Casimir inequalities for a spin-½ Heisenberg strip with three sites, one triangle and one square per cell

Each cell n ∈ ℤ has spins aₙ, bₙ and cₙ of length ½ (ħ = 1), and

H = Σₙ [aₙ·bₙ + bₙ·aₙ₊₁ + 2 (aₙ·cₙ + cₙ·aₙ₊₁ + bₙ·bₙ₊₁)].

Bound the ground-state energy per cell, e, in exact rationals by adding angular momenta.

Bounds and percentage ranges are rounded outwards (lower ends down, upper ends up). The gap and percentages come from the printed bounds.

Averaged over n, let x = ⟨aₙ·bₙ + bₙ·aₙ₊₁⟩/2, y = ⟨aₙ·cₙ + cₙ·aₙ₊₁⟩/2 and z = ⟨bₙ·bₙ₊₁⟩, so that e = 2x + 4y + 2z. A block here is two groups of spins, with one coupling inside each and one between them. The pairs in a group of total length A add up to [A(A + 1) − Σs(s + 1)]/2, and groups of lengths A ≥ B have a scalar product in [−B(A + 1), AB]. A block's lowest level, averaged over its images under the lattice's symmetries, is a linear inequality on the means, and a linear program combines these.

Single bonds give x ≥ −3/4, y ≥ −3/4 and z ≥ −3/4, so e ≥ −3/2 − 3 − 3/2 = −6.

Blocks of three spins:
- (b₁ + a₂ + b₂)² ≥ 3/4 (spin ½ or more) puts its three pairs' sum at or above (3/4 − 3×3/4)/2, so 2x + z ≥ −3/4 (the last optimum had −9/4).
- c₁·(a₁ + a₂) ≥ −½×(1 + 1), so y ≥ −1/2 (was −3/4).
- b₂·(b₁ + b₃) ≥ −½×(1 + 1), so z ≥ −1/2 (was −3/4).
Then e = (2x + z) + 4y + z ≥ −3/4 − 2 − 1/2 = −13/4 = −3.25. An optimal point is x = −1/8, y = −1/2, z = −1/2. Such blocks of four, five or six gain nothing in x, y and z alone.

Bring in the uncoupled p = ⟨bₙ·cₙ⟩, q = ⟨bₙ·cₙ₊₁ + cₙ·bₙ₊₁⟩/2 and r = ⟨cₙ·cₙ₊₁⟩, which must cancel in the end:
- With b₁ + c₁ + b₂ + c₂ of length 0, 1 or 2, 4 a₂·(b₁ + c₁ + b₂ + c₂) + b₁·c₁ + b₁·b₂ + b₁·c₂ + c₁·b₂ + c₁·c₂ + b₂·c₂ is at least 0 − 3/2 = −3/2, −4 − 1/2 = −9/2 or −6 + 3/2 = −9/2, so 8x + 8y + z + 2p + 2q + r ≥ −9/2.
- With b₁ + b₂ of length 0 or 1, −2 c₁·(b₁ + b₂) + b₁·b₂ is at least 0 − 3/4 = −3/4 or −1 + 1/4 = −3/4, so z − 2p − 2q ≥ −3/4.
- c₁·c₂ ≤ ½×½, so r ≤ 1/4.
Then e = (1/4)(8x + 8y + z + 2p + 2q + r) + 2y + (3/2)z + (1/4)(z − 2p − 2q) − (1/4)r ≥ −9/8 − 1 − 3/4 − 3/16 − 1/16 = −25/8 = −3.125. An optimal point is x = −1/16, y = −1/2, z = −1/2, p = 1/8, q = 0, r = 1/4.

All two-group blocks of up to six among seven consecutive spins (ordered a₁, b₁, c₁, a₂, …), with 13 unknowns, give e ≥ −3.1160 from 10 inequalities, a separate certificate that is not printed. The uncoupled p, q and r were picked with hindsight, by trying subsets of the means in this program's certificate.

From above, take products of blocks in which two groups at full length are coupled to their least total spin. The projection theorem gives the moments, and a bond between blocks has their product. Periods of 1, 2 and 3 cells were searched.
- Single spins, repeated every two cells: point a₁, a₂, b₂ up and b₁, c₁, c₂ down. Then x = (−2×1/4 + 2×1/4)/4 = 0, y = −1/4 and z = −1/4, so e ≤ −3/2 = −1.5.
- Pairs, repeated every two cells: couple b₁ with b₂ to a singlet, so that ⟨b₁·b₂⟩ = −3/4; likewise c₁ with a₂; likewise c₂ with a₃. Then x = 0, y = (−2×3/4 + 2×0)/4 = −3/8 and z = (−3/4 + 0)/2 = −3/8, so e ≤ −9/4 = −2.25.
- Up to five spins: nothing lower was found.

Numerically, weighted clusters of 13 spins certify e ≥ −2.801 (1 s for the best cluster tried), and a matrix-product state of bond dimension 32 certifies e ≤ −2.693 (1 s). The gap between the rational bounds −3.1160 (from all two-group blocks) and −9/4 is 0.866, about 32% of |e| ≈ 2.693. By the numerical bounds, the rational lower bound's own error is 36 to 49% of that gap.

The matrix-product state has x = −0.040, y = −0.438, z = −0.430, p = 0.031, q = 0.016 and r = 0.181 (uncertified). Its excess over −25/8 is the sum of each inequality's slack times its multiplier:

inequality | slack | multiplier | product
8x + 8y + z + 2p + 2q + r ≥ −9/2 | 0.521 | 1/4 | 0.130
y ≥ −1/2 | 0.062 | 2 | 0.124
z ≥ −1/2 | 0.070 | 3/2 | 0.105
z − 2p − 2q ≥ −3/4 | 0.226 | 1/4 | 0.057
r ≤ 1/4 | 0.069 | 1/4 | 0.017

These products, from the rounded means, add up to 0.433.

With coupling J on the y and z bonds, e = 2x + 2Jy + Jz. Keep to coupled pairs. Other blocks then matter too:
- b₁·(a₁ + a₂) ≥ −½×(1 + 1), so x ≥ −1/2.
- a₂·(b₁ + c₁ + b₂) ≥ −½×(3/2 + 1), so 2x + y ≥ −5/4.
- a₂·(b₁ + c₁ + b₂ + c₂) ≥ −½×(2 + 1), so x + y ≥ −3/4.

J | optimal x, y, z | e ≥
0 to 1/2 | −1/2, −1/4, 1/4 | −1 − (1/4)J
1/2 to 1 | −1/4, −1/2, −1/4 | −1/2 − (5/4)J
1 to 4 | −1/8, −1/2, −1/2 | −1/4 − (3/2)J